Eight impenetrable particles of unequal masses

Point particles of masses 2, 1, 4, 4, 1, 4, 3 and 4 keep that order in a hard box of length 1. H = −Σ(1/mᵢ)∂ᵢ², and ψ vanishes at every contact, so this is a billiard in an 8-simplex. Bound its ground energy E, in units of π².

Bounds are rounded outwards (lower ones down, upper ones up). Percentages come from the printed bounds.

Equal masses m are free fermions with E = 204/m, and adding mass lowers E, so 51 ≤ E ≤ 204.

Let s₀, …, s₈ be the gaps. Their product φ is positive, and its local energy Hφ/φ, whose minimum is a lower bound (Barta), is 1/(s₀s₁) + 2/(s₁s₂) + 1/(2s₂s₃) + 1/(2s₃s₄) + 2/(s₄s₅) + 1/(2s₅s₆) + 2/(3s₆s₇) + 1/(2s₇s₈). Apply AM–GM with the weights (6, 7, 3, 3, 8, 3, 5, 5)/40. The resulting monomial is least at s = (6, 13, 10, 6, 11, 11, 8, 10, 5)/80, so π²E ≥ 8×40³/(5⁵·6¹²·7⁷·8¹⁶·10²⁰·11²²·12¹⁵·13¹³·15⁵·20⁵)^(1/40), or E ≥ 54.43.

Dropping the kinetic energy of every (k + 1)-th particle turns it into a wall that may stand anywhere. A block between walls costs e/length², and by Hölder the blocks together cost at least (Σ∛e)³. Unequal blocks are triangles and tetrahedra, certified by finite elements. Their e and all cube roots are rounded down.

k | frozen particles | blocks' masses and e | cost
1 | 1, 3, 5, 7 | (1) 1; (4) 1/4; (4) 1/4; (4) 1/4 | (1 + 0.629 + 0.629 + 0.629)³ ≥ 24.06
1 | 2, 4, 6, 8 | (2) 1/2; (4) 1/4; (1) 1; (3) 1/3 | (0.793 + 0.629 + 1 + 0.693)³ ≥ 30.22
2 | 1, 4, 7 | (1, 4) 2.812; (1, 4) 2.812; (4) 1/4 | (1.411 + 1.411 + 0.629)³ ≥ 41.09
2 | 2, 5, 8 | (2) 1/2; (4, 4) 5/4; (4, 3) 1.450 | (0.793 + 1.077 + 1.131)³ ≥ 27.02
2 | 3, 6 | (2, 1) 3.643; (4, 1) 2.812; (3, 4) 1.450 | (1.538 + 1.411 + 1.131)³ ≥ 67.91
3 | 1, 5 | (1, 4, 4) 6.327; (4, 3, 4) 3.835 | (1.849 + 1.565)³ ≥ 39.79
3 | 2, 6 | (2) 1/2; (4, 4, 1) 6.327; (3, 4) 1.450 | (0.793 + 1.849 + 1.131)³ ≥ 53.71
3 | 3, 7 | (2, 1) 3.643; (4, 1, 4) 6.027; (4) 1/4 | (1.538 + 1.819 + 0.629)³ ≥ 63.33
3 | 4, 8 | (2, 1, 4) 7.369; (1, 4, 3) 6.896 | (1.945 + 1.903)³ ≥ 56.97

Each particle moves in k of its k + 1 rows, so E ≥ 24.06 + 30.22 ≥ 54.28, E ≥ (41.09 + 27.02 + 67.91)/2 ≥ 68.01 and E ≥ (39.79 + 53.71 + 63.33 + 56.97)/3 ≥ 71.26. From above, try Πsᵃ, with a power a for each gap.

gap | adjacent Σ1/m | a | Σ(1/m)/(2a − 1) | mean s
s₀ | 1/2 | 5/4 | 1/3 | 3.5/35 = 0.100
s₁ | 1/2 + 1 = 3/2 | 7/4 | 3/5 | 4.5/35 = 0.129
s₂ | 1 + 1/4 = 5/4 | 7/4 | 1/2 | 4.5/35 = 0.129
s₃ | 1/4 + 1/4 = 1/2 | 5/4 | 1/3 | 3.5/35 = 0.100
s₄ | 1/4 + 1 = 5/4 | 7/4 | 1/2 | 4.5/35 = 0.129
s₅ | 1 + 1/4 = 5/4 | 7/4 | 1/2 | 4.5/35 = 0.129
s₆ | 1/4 + 1/3 = 7/12 | 5/4 | 7/18 | 3.5/35 = 0.100
s₇ | 1/3 + 1/4 = 7/12 | 5/4 | 7/18 | 3.5/35 = 0.100
s₈ | 1/4 | 1 | 1/4 | 3/35 = 0.086

With Σ(2a + 1) = 35 and the fourth column's sum, Dirichlet's integral gives π²E ≤ 34×33×(683/180)/4. A polynomial factor improves on it:

degree | terms | E ≤ | excess over 71.26 | time
0 | 1 | 107.9 | 51% | 7 ms
1 | 9 | 107.2 | 50% | 7 ms
2 | 45 | 98.05 | 38% | 10 ms
3 | 165 | 95.99 | 35% | 60 ms

So 71.26 ≤ E ≤ 95.99, where the lower bound is that of k = 3. The last trial state has the mean gaps (0.096, 0.138, 0.131, 0.097, 0.130, 0.130, 0.101, 0.100, 0.077).